Onsager's lower bound for Bk⁴¹⁺

The berkelium ion Bk⁴¹⁺ has 56 electrons and a fixed nucleus, with H = Σᵢ(−½∇ᵢ² − 97/rᵢ) + W (continuum, nonrelativistic, atomic units), where W sums 1/rᵢⱼ over 1540 pairs. Bound its lowest energy E by replacing W with a one-electron potential.

Bounds are rounded outwards (lower ones down, upper ones up). Gaps and percentages come from the printed numbers.

The Hartree–Fock determinant [Kr] 4d¹⁰ 4f¹⁰ ⁵I gives E ≤ −28173. Its repulsion, 7161, is a spherical Hartree energy of 7572 less X = 411 for exchange and self-interaction. Dropping W leaves hydrogenic shells with 2, 8, 18 and 28 electrons, so E ≥ −97²(2/2 + 8/8 + 18/18 + 28/32) ≥ −36460.

Smear each electron into a unit cloud ∝ exp(−|x − xᵢ|²/s²). By Newton's theorem two clouds repel by at most 1/rᵢⱼ, and the 56 clouds minus any screening charge σ have positive Coulomb energy, a square that we drop. If σ is a sum of Gaussians with charges q and radii a,

W ≥ Σᵢu(rᵢ) − D,  u(r) = Σq erf(r/√(a² + s²))/r − 1/(√(2π)s),  D = ΣΣqq′/√(π(a² + a′²)).

The electrons are now independent, so E is at least the sum of the 56 lowest levels of −½∇² − 97/r + u, less D. One Gaussian, with q = 48.3, a = 0.14 and s = 0.041, makes u = 48.3 erf(r/√0.021281)/r − 1/(0.041√(2π)) and D = 48.3²/(0.14√(2π)) ≤ 6647.78. Sturm counts bound the levels from below, per electron: 1s² −4342.49, 2s² −836.39, 2p⁶ −829.82, 3s² −255.67, 3p⁶ −246.59, 3d¹⁰ −226.18, 4s² −120.88, 4p⁶ −116.07, 4d¹⁰ −105.82, 4f¹⁰ −88.90, so E ≥ −22474.74 − 6647.78 ≥ −29123.

Mean radii run from 0.016 to 0.33, so let each electron take, at each r, the allowed s that makes u largest. Each row refits the parameters (the first four rows start from the later ones), and its gap is measured from −28173.

Gaussians in σ | total charge | allowed widths | E ≥ | gap | gap/X | seconds
1 | 48.3 | 0.041 | −29123 | 950 | 2.31 | 0.5
4 | 56.1 | 0.035 | −28862 | 689 | 1.68 | 0.5
4 | 56 | 0.021, 0.062 | −28662 | 489 | 1.19 | 0.7
4 | 56.03 | 0.017, 0.037, 0.082 | −28612 | 439 | 1.07 | 0.8
1 | 47.1 | all | −28952 | 779 | 1.90 | 0.4
2 | 54.9 | all | −28594 | 421 | 1.02 | 0.5
3 | 55.5 | all | −28566 | 393 | 0.956 | 1
4 | 55.8 | all | −28564 | 391 | 0.951 | 3

Of the first row's gap, more Gaussians alone remove 27%, free widths alone 18%, and both 59%.

With the single width 0.035, (q, a) = (1, 0.034), (5, 0.049), (15.2, 0.097), (34.9, 0.26) gives D ≤ 7136.41 and, per electron, the lower bounds 1s² −4288.05, 2s² −810.48, 2p⁶ −797.11, 3s² −252.36, 3p⁶ −242.68, 3d¹⁰ −221.01, 4s² −108.56, 4p⁶ −103.70, 4d¹⁰ −93.73, 4f¹⁰ −79.80, so E ≥ −21725.24 − 7136.41 ≥ −28862.

The last row's (q, a) = (1.7, 0.015), (5.4, 0.042), (14.8, 0.1), (33.9, 0.26) gives D ≤ 7401.78 (the unrounded sum of self-energies near 76.9, 277, 874, 1763 and cross terms near 232, 281, 250, 831, 784, 2032). At a few radii, with one term for each Gaussian and the smeared electron's self-energy last, adding the terms as rounded:

r | best s | u(r) | screened charge 97 − ru
0.01 | 0.011 | 94 + 138 + 165 + 147 − 36 = 508 | 91.9
0.02 | 0.013 | 72 + 130 + 163 + 147 − 31 = 481 | 87.4
0.05 | 0.022 | 33.7 + 93.3 + 151.0 + 144.8 − 18.1 = 404.7 | 76.8
0.1 | 0.035 | 17.0 + 53.5 + 121.1 + 139.0 − 11.4 = 319.2 | 65.1
0.2 | 0.061 | 8.5 + 27.0 + 72.8 + 120.4 − 6.5 = 222.2 | 52.6
0.5 | 0.16 | 3.40 + 10.80 + 29.59 + 66.41 − 2.49 = 107.71 | 43.1

Its lowest levels, beside those of the bare nucleus:

subshell | electrons | −97²/2n² | level ≥ | running sum
1s | 2 | −4705 | −4212.10 | −8424.20
2s | 2 | −1176 | −792.37 | −10008.94
2p | 6 | −1176 | −771.98 | −14640.82
3s | 2 | −523 | −247.29 | −15135.40
3p | 6 | −523 | −236.88 | −16556.68
3d | 10 | −523 | −216.95 | −18726.18
4s | 2 | −294 | −102.96 | −18932.10
4p | 6 | −294 | −97.95 | −19519.80
4d | 10 | −294 | −88.52 | −20405.00
4f | 10 | −294 | −75.66 | −21161.60

So E ≥ −21161.60 − 7401.78 ≥ −28564, and the gap of 391 is 1.4% of the upper bound's size and 5.5% of the repulsion. Deleting each Gaussian in turn, without refitting, costs 74, 327, 1064 and 1897.

Evaluating each step in the determinant splits the gap (uncertified):

source | first row | last row
smearing | 419 | 171
square: clouds about their spherical mean | 277 | 216
square: that mean minus σ | 223 | 1
the rest: orbital relaxation, mesh and rounding | 31 | 3

The hole energy, u minus the potential of σ, stands in for exchange. Per electron:

orbital | ⟨r⟩ | s there | exchange | hole energy | ratio
1s | 0.016 | 0.012 | −34.2 | −52.1 | 1.5
2s | 0.065 | 0.026 | −14.4 | −24.9 | 1.7
2p | 0.055 | 0.024 | −14.3 | −27.6 | 1.9
3s | 0.16 | 0.051 | −7.36 | −13.4 | 1.8
3p | 0.15 | 0.048 | −7.23 | −14.1 | 2.0
3d | 0.13 | 0.043 | −7.11 | −15.0 | 2.1
4s | 0.33 | 0.096 | −3.92 | −7.26 | 1.9
4p | 0.33 | 0.096 | −3.76 | −7.41 | 2.0
4d | 0.32 | 0.093 | −3.48 | −7.52 | 2.2
4f | 0.29 | 0.084 | −3.34 | −7.59 | 2.3

Summed over the determinant's electrons, hole energies overshoot exchange by 36, 101, 132 and 111 in shells n = 1, 2, 3 and 4. The gap is 5.3 times the 4f orbital's binding energy, 73.3, far too coarse for ionization energies.